A wire network of seven cells at flux 3/8 per square

· 1 · ·
2 3 · ·
4 5 6 7

Equal digits mark the unit squares of one cell, and thin wires follow the cells' outlines. With f = 3/8 flux quanta per square, bound the lowest eigenvalue λ of (−i d/ds − a)², where a is the vector potential along a wire and junctions are Kirchhoff. In a superconductor, λ sets the Little–Parks shift of Tc.

Bounds are rounded outwards (lower ones down, upper ones up). Percentages come from the printed bounds.

From the picture's lower left corner, the junctions are at A(1, 2), B(2, 2), C(0, 1), D(1, 1), E(2, 1), F(3, 1), G(1, 0), H(2, 0), I(3, 0). A ring of length P whose flux is δ from an integer costs at least (2πδ/P)². Share out each wire's kinetic energy among rings:

cells enclosed | wires | P | flux | level | share | share×level ≥
1 | AB AB′ | 4 | 3/8 | 9π²/256 | 1/2 | 0.173
2 | AC AD CD | 4 | 3/8 | 9π²/256 | 1/2 | 0.173
3 | AB AD BE DE | 4 | 3/8 | 9π²/256 | 1/2 | 0.173
4 | CD CG DG | 4 | 3/8 | 9π²/256 | 1/2 | 0.173
5 | DE DG EH GH | 4 | 3/8 | 9π²/256 | 1/2 | 0.173
6 | EF EH FI HI | 4 | 3/8 | 9π²/256 | 1/2 | 0.173
7 | FI FI′ | 4 | 3/8 | 9π²/256 | 1/2 | 0.173
1, 2, 3, 4, 5, 6, 7 | AB′ AC BE CG EF FI′ GH HI | 14 | 21/8 | 9π²/3136 | 1/2 | 0.014

No wire's shares may exceed 1 in all, and each wire collects share×level from every ring through it. The phase θ is for later.

wire | cells beside it | ℓ | θ = 2πf∫x dy | share used | cost per probability
AB | 1, 3 | 1 | 0 | 1 | 0.173 + 0.173 = 0.346
AB′ | 1 | 3 | −3π/4 | 1 | 0.173 + 0.014 = 0.187
AC | 2 | 2 | 0 | 1 | 0.173 + 0.014 = 0.187
AD | 2, 3 | 1 | −3π/4 | 1 | 0.173 + 0.173 = 0.346
BE | 3 | 1 | −3π/2 | 1 | 0.173 + 0.014 = 0.187
CD | 2, 4 | 1 | 0 | 1 | 0.173 + 0.173 = 0.346
CG | 4 | 2 | 0 | 1 | 0.173 + 0.014 = 0.187
DE | 3, 5 | 1 | 0 | 1 | 0.173 + 0.173 = 0.346
DG | 4, 5 | 1 | −3π/4 | 1 | 0.173 + 0.173 = 0.346
EF | 6 | 1 | 0 | 1 | 0.173 + 0.014 = 0.187
EH | 5, 6 | 1 | −3π/2 | 1 | 0.173 + 0.173 = 0.346
FI | 6, 7 | 1 | −9π/4 | 1 | 0.173 + 0.173 = 0.346
FI′ | 7 | 3 | −3π | 1 | 0.173 + 0.014 = 0.187
GH | 5 | 1 | 0 | 1 | 0.173 + 0.014 = 0.187
HI | 6 | 1 | 0 | 1 | 0.173 + 0.014 = 0.187

The cheapest wire bounds the whole, so λ ≥ 0.187, set by AB′, AC, BE, CG, EF, FI′, GH and HI. From above, London's trial state has constant modulus. If its phase winds (0, 0, 1, 0, 0, 1, 0) times around the cells, its loop currents 2πj obey Kirchhoff's equations, with lengths as resistances and winding − flux as the source:

4j₁ − j₃ = −3/8
4j₂ − j₃ − j₄ = −3/8
−j₁ − j₂ + 4j₃ − j₅ = 1 − 3/8
−j₂ + 4j₄ − j₅ = −3/8
−j₃ − j₄ + 4j₅ − j₆ = −3/8
−j₅ + 4j₆ − j₇ = 1 − 3/8
−j₆ + 4j₇ = −3/8

Thus j ≈ (−0.07030, −0.10495, 0.09381, −0.13861, −0.07450, 0.12180, −0.06330), and Σj×(right side) ≈ 0.30413. Times 4π², over the total length 21, this gives λ ≤ 0.5718. The windings (0, 1, 0, 0, 1, 0, 0) give the next-lowest value, 0.5775.

Solving on each wire gives an exact count. The levels below k² number Σ⌊kℓ/π⌋ plus the negative pivots of the Hermitian matrix with diagonal Σ cot kℓ and off-diagonals −Σexp(iθ)/sin kℓ.

Here every kℓ is below π, so only the pivots count.

k | pivots, A to I | count
0.6782 | 2.20, 1.40, 1.00, 2.06, 2.35, 0.900, 1.30, 0.666, 0.0027 | 0
0.6783 | 2.20, 1.40, 1.00, 2.06, 2.34, 0.898, 1.30, 0.658, −0.0023 | 1

The count gives 0.45995 ≤ λ ≤ 0.46010. The rings reach 41% of that upper bound, and London's exceeds it by 24%.

The three methods at this and other fields:

flux f | rings' bound, best shares | λ | London's bound | windings
1/16 | 0.0161 | 0.0275 to 0.0276 | 0.0278 | (0, 0, 0, 0, 0, 0, 0)
1/8 | 0.0625 | 0.108 to 0.109 | 0.111 | (0, 0, 0, 0, 0, 0, 0)
3/16 | 0.110 | 0.222 to 0.223 | 0.250 | (0, 0, 0, 0, 0, 0, 0)
1/4 | 0.184 | 0.298 to 0.299 | 0.399 | (0, 0, 0, 0, 1, 0, 0)
3/8 | 0.187 | 0.45995 to 0.46010 | 0.572 | (0, 0, 1, 0, 0, 1, 0)
1/2 | 0.333 | 0.462 to 0.463 | 0.563 | (0, 0, 1, 1, 0, 1, 0)